Exact dimer ground states of a spin-½ chain with two dimers per cell

Each cell n ∈ ℤ has spins aₙ, bₙ, cₙ and dₙ of length ½ (ħ = 1), in that order. With Tₙ = aₙ + bₙ and Uₙ = cₙ + dₙ,

H = D + λV, D = Σₙ [0.5 Tₙ² + 0.5 Uₙ²], V = Σₙ [cₙ·Tₙ + 2 dₙ·Tₙ + aₙ·Uₙ + bₙ₊₁·Uₙ].

Singlets on these dimers have energy 0. Bracket the range −λ₋ ≤ λ ≤ λ₊ in which no state is lower.

Bounds are rounded outwards (lower ones down, upper ones up). Percentages come from the printed bounds.

If C is a spin, or a sum of spins, outside a dimer of total spin T, and has length at most ℓ, then −r T²/2 ≤ C·T ≤ ℓ T²/2, with r = 1 for ℓ = ½ and ℓ + 1 otherwise, the triplet being the worst case. H ≥ 0 as long as each dimer's term in D pays for its terms in λV.

For λ > 0, the terms of V, grouped by dimer, obey (cₙ + dₙ)·Tₙ + dₙ·Tₙ ≥ −(2 + 1) Tₙ²/2 and (aₙ + bₙ₊₁)·Uₙ ≥ −2 Uₙ²/2, so λ₊ ≥ 1/3.

Any state with ⟨λV⟩ < 0 wins once |λ| > ⟨D⟩/|⟨V⟩|. Trial states that gained little or nothing are left out. As a product state that repeats every cell, couple a₁ with c₁ to a singlet, so that ⟨a₁·c₁⟩ = −3/4; likewise b₁ with d₁. Per cell this has ⟨D⟩ = 3/2 and ⟨V⟩ = −3, so λ₊ ≤ 1/2. The best state of a finite run, with singlets elsewhere, gives λ₊ ≤ 0.4825 on a₁…b₂ (total spin 0), 0.4807 on a₁…d₂ (0), 0.4774 on a₁…b₃ (0) and 0.4766 on a₁…d₃ (0). Matrix-product states of bond dimension χ give λ₊ ≤ 1.8849/3.9718 ≤ 0.4746 (χ = 4), 1.7838/3.8117 ≤ 0.468 (χ = 8) and 1.7781/3.8040 ≤ 0.4675 (χ = 16). Sharing each term among its copies in a cluster, equally or optimally, gives these lower bounds on λ₊:

best cluster tried of each length | equal shares | optimized | short of 0.4675 by | time
a₁…b₂ | 0.358 | 0.454 | 2.9% | 0.03 s
a₁…c₂ | 0.399 | 0.454 | 2.9% | 0.02 s
a₁…d₂ | 0.434 | 0.454 | 2.9% | 0.04 s
a₁…a₃ | 0.434 | 0.454 | 2.9% | 0.06 s
a₁…b₃ | 0.396 | 0.4624 | 1.1% | 0.2 s
a₁…c₃ | 0.421 | 0.4624 | 1.1% | 0.6 s
a₁…d₃ | 0.449 | 0.4625 | 1.1% | 4 s

So 0.4625 ≤ λ₊ ≤ 0.4675. The lower bound comes from the row a₁…d₃, and the upper from the state with χ = 16, by separate certificates that are not printed.

For λ < 0, the terms of −V, grouped by dimer, obey −(cₙ + dₙ)·Tₙ − dₙ·Tₙ ≥ −(1 + 1/2) Tₙ²/2 and −(aₙ + bₙ₊₁)·Uₙ ≥ −Uₙ²/2, so λ₋ ≥ 2/3. H is also the sum of the translates of

0.5 T₂² + 0.125 U₁² + 0.375 U₂² + λ[c₂·T₂ + 2 d₂·T₂ + a₂·U₂ + b₂·U₁],

which on c₁…d₂ first turns negative at |λ| = 1.6958 for total spin 0, 0.8765 for 1, 0.8750 for 2 and 0.8000 for 3, so λ₋ ≥ 0.8.

As a product state that repeats every cell, point a₁, b₁, c₁, d₁ up. Per cell this has ⟨D⟩ = 2 and ⟨V⟩ = 5/2, so λ₋ ≤ 4/5. So λ₋ = 4/5 exactly.